A two-electron InSb quantum dot in a magnetic field

Two electrons move in a continuous plane with ħω₀ = 10 meV of parabolic confinement and a perpendicular field of 4 T. InSb is modelled by one band with m* = 0.014, dielectric constant 16.8 and |g*| = 51, taking 1 hartree = 27211.4 meV and μ_B = 0.057884 meV/T as exact. Is the ground state a singlet or a triplet?

Bounds on ε, on energies and on the fields at which levels change order are rounded outwards (lower ones down, upper ones up). Percentages come from the printed bounds.

In meV, ½ħω_c = 0.057884 × 4/0.014 = 16.53829, ħω = √(10² + 16.53829²) = 19.32654, and the effective hartree is 27211.4 × 0.014/16.8² = 1.349772. So the relative motion is p² + r²/4 + λ/r with λ = √(1.349772/19.32654) = 0.2642732. If λ/r raises its lowest level of angular momentum m by ε, the energy is 19.32654(2 + m + ε) − 16.53829m, less 51 × 0.057884 × 4 = 11.8083 for the triplets of odd m. Only m ≥ 0 can win.

In the free state, Bazley gives ε ≥ min(λ/⟨r⟩, 2), and first order ε ≤ λ⟨r⟩/(2m + 1). The tangent 1/r ≥ 3/2a − r²/2a³ leaves an oscillator.
m | ⟨r⟩ | Bazley | a | tangent | first order
0 | √(π/2) | 0.210 | 1.5 | 0.2643 + 1(√0.8434 − 1), so 0.182 | 0.332
1 | (3/2)√(π/2) | 0.140 | 2 | 0.19820 + 2(√0.93393 − 1), so 0.131 | 0.166
2 | (15/8)√(π/2) | 0.112 | 2.5 | 0.1586 + 3(√0.9662 − 1), so 0.107 | 0.125

Now let f be that state times n powers of r. Rayleigh–Ritz gives upper bounds, and the inner projection λ/r ≥ λ|g⟩⟨g|r|g⟩⁻¹⟨g|, on the functions g = (free Hamiltonian − energy)f, gives lower ones.
m | at λ = 0 | simple bounds | n = 8
0 | 38.653 | [42.711, 45.070] | [44.62656, 44.62657]
1 | 29.633 | [32.338, 32.842] | [32.79037, 32.79038]
2 | 44.230 | [46.394, 46.646] | [46.61515, 46.61516]
The tangent at a = 2.8 puts m = 3 above 37.009 even with the Zeeman term, and rises by about 2.6 for each further m. So the ground state is the m = 1 triplet, with the m = 0 singlet 11.83618 to 11.83620 meV higher. The simple bounds already decide among the listed m.

The first five m have these energies at other fields, where a higher m may lie lower.
B (T) | ħω | λ | m = 0 | m = 1 | m = 2 | m = 3 | m = 4
0 | √(100 + 0²) = 10.00 | 0.3674 | [24.190, 24.191] | [32.259, 32.260] | [41.711, 41.712] | [51.431, 51.432] | [61.254, 61.255]
1 | √(100 + 4.135²) = 10.82 | 0.3532 | [26.016, 26.017] | [27.728, 27.729] | [36.796, 36.797] | [40.238, 40.239] | [49.693, 49.694]
2 | √(100 + 8.269²) = 12.98 | 0.3225 | [30.777, 30.778] | [27.334, 27.335] | [37.318, 37.319] | [35.800, 35.801] | [46.209, 46.210]
6 | √(100 + 24.81²) = 26.75 | 0.2246 | [60.591, 60.592] | [41.443, 41.444] | [60.182, 60.183] | [43.946, 43.947] | [63.307, 63.308]
8 | √(100 + 33.08²) = 34.56 | 0.1976 | [77.232, 77.233] | [51.208, 51.209] | [75.262, 75.263] | [52.596, 52.597] | [77.360, 77.361]
12 | √(100 + 49.61²) = 50.61 | 0.1633 | [111.142, 111.143] | [71.933, 71.934] | [107.090, 107.091] | [72.023, 72.024] | [108.044, 108.045]

These selected pairs of levels provably change order:
m | n | between (T) | width/upper end | time
0 and 1 | 2 | 1.306 and 1.332 | 2.0% | 0.30 s
0 and 1 | 3 | 1.3111 and 1.3133 | 0.17% | 0.29 s
0 and 1 | 4 | 1.31144 and 1.31165 | 0.016% | 0.28 s
0 and 1 | 6 | 1.31146 and 1.31147 | 0.00076% | 0.28 s